The order of the low levels of LiH₃⁴⁺ (regular tetrahedron, R = 0.8 bohr)

Two electrons move in the continuum around fixed nuclei: Li, H(1), H(2) and H(3) form a regular tetrahedron of edge R, where R = 0.8. In atomic units Ĥ = h₁ + h₂ + 1/r₁₂, with h = −∇²/2 − 3/r_Li − 1/r_H(1) − 1/r_H(2) − 1/r_H(3). Energies omit the nuclear repulsion, 3·1/0.8 + 3·3/0.8 = 15. The point group is C3v, with Li at (0, 0, 0.33), H(1) at (0.46, 0, −0.33), H(2) at (−0.23, 0.40, −0.33) and H(3) at (−0.23, −0.40, −0.33). Levels are numbered 1¹A₁, 2¹A₁, … in each sector. How much of their order can be proved?

Bounds are rounded outwards (lower ones down, upper ones up). Gaps come from the printed numbers.

The states of h below −1.38 are counted by the eigenvalues above 1 of its Birman–Schwinger kernel. Expanding that in 1540 Sturmians, with a bound on the rest, shows that eigenvalue number 15 is at most 0.919, so there are only 14: 6×a₁ + 4×e. Gaussian orbitals |i⟩ approximate those, and 4×a₁ + 4×e more allow for correlation. Bounds on their residuals prove h ≥ Σ eᵢ|i⟩⟨i| − 1.38(1 − P), where P projects on all 26. These are the main ones used below, with their radius about the centre of charge, their mean inverse distance from each kind of centre (which shows where they sit) and their e:

orbital | √⟨r²⟩ | ⟨1/r_Li⟩ | ⟨1/r_H(1)⟩ | e
1a₁ | 0.581 | 2.93 | 1.41 | −8.417
2a₁ | 0.938 | 1.51 | 1.39 | −4.614
1e | 1.09 | 1.11 | 1.15 | −3.867
3a₁ | 1.60 | 0.98 | 0.71 | −2.971
4a₁ | 2.0 | 0.70 | 0.69 | −2.077

Without repulsion a configuration has its bare energy, the sum of its e. A state with an electron outside P is only known to lie above −8.417 − 1.38 = −9.797, a ceiling on every bound from these orbitals. Bazley's projection restores part of the repulsion: by Cauchy–Schwarz, 1/r₁₂ is at least the operator that is (Q r₁₂ Q)⁻¹ on a set Q of configurations and 0 elsewhere, so that replacement lowers every level. Here Q holds all 676 products, and the true Ĥ in the same space gives upper bounds (20 s). Each gap is relative to the level's distance below the one-electron ion at −8.417.

level | leading configuration (uncertified) | its bare energy | lower | upper | gap
1¹A₁ | (1a₁)² 98% | −8.417 − 8.417 = −16.834 | −15.165 | −15.060 | 1.6%
1³A₁ | 1a₁ 2a₁ 99% | −8.417 − 4.614 = −13.031 | −12.068 | −12.052 | 0.44%
2¹A₁ | 1a₁ 2a₁ 95% | −8.417 − 4.614 = −13.031 | −11.735 | −11.647 | 2.7%
1³E | 1a₁ 1e 98% | −8.417 − 3.867 = −12.284 | −11.371 | −11.357 | 0.48%
1¹E | 1a₁ 1e 96% | −8.417 − 3.867 = −12.284 | −11.207 | −11.162 | 1.6%
2³A₁ | 1a₁ 3a₁ 98% | −8.417 − 2.971 = −11.388 | −10.677 | −10.665 | 0.53%
3¹A₁ | 1a₁ 3a₁ 94% | −8.417 − 2.971 = −11.388 | −10.581 | −10.541 | 1.9%
3³A₁ | 1a₁ 4a₁ 86% | −8.417 − 2.077 = −10.494 | −9.946 | −9.911 | 2.3%

The same calculation puts every other level at −9.898 or above, so exactly 3·1 + 1·2 + 3·3 + 1·6 = 20 states lie lower, counting each level's spin and spatial degeneracy. The proved order is 1¹A₁ < 1³A₁ < 2¹A₁ < 1³E < 1¹E < 2³A₁ < 3¹A₁ < 3³A₁.

Separate Temple–Lehmann bounds with correlated Gaussians narrow 1¹A₁ to [−15.0674506, −15.0674074], 1³A₁ to [−12.054498, −12.054196] and 1³E to [−11.359970, −11.359220].

Where one configuration makes up at least half of both a triplet and a singlet of the same symmetry, the best of these enclosures test Hund's rule. The means are those of the pure configuration in each spin:

configuration | levels | ⟨r₁₂⟩ | ⟨1/r₁₂⟩ | singlet − triplet | lower level
1a₁ 2a₁ | 1³A₁, 2¹A₁ | 1.15, 0.939 | 1.01, 1.48 | [0.319196, 0.407498] | triplet
1a₁ 1e | 1³E, 1¹E | 1.22, 1.07 | 0.959, 1.22 | [0.152220, 0.197970] | triplet
1a₁ 3a₁ | 2³A₁, 3¹A₁ | 1.56, 1.51 | 0.752, 0.922 | [0.084, 0.136] | triplet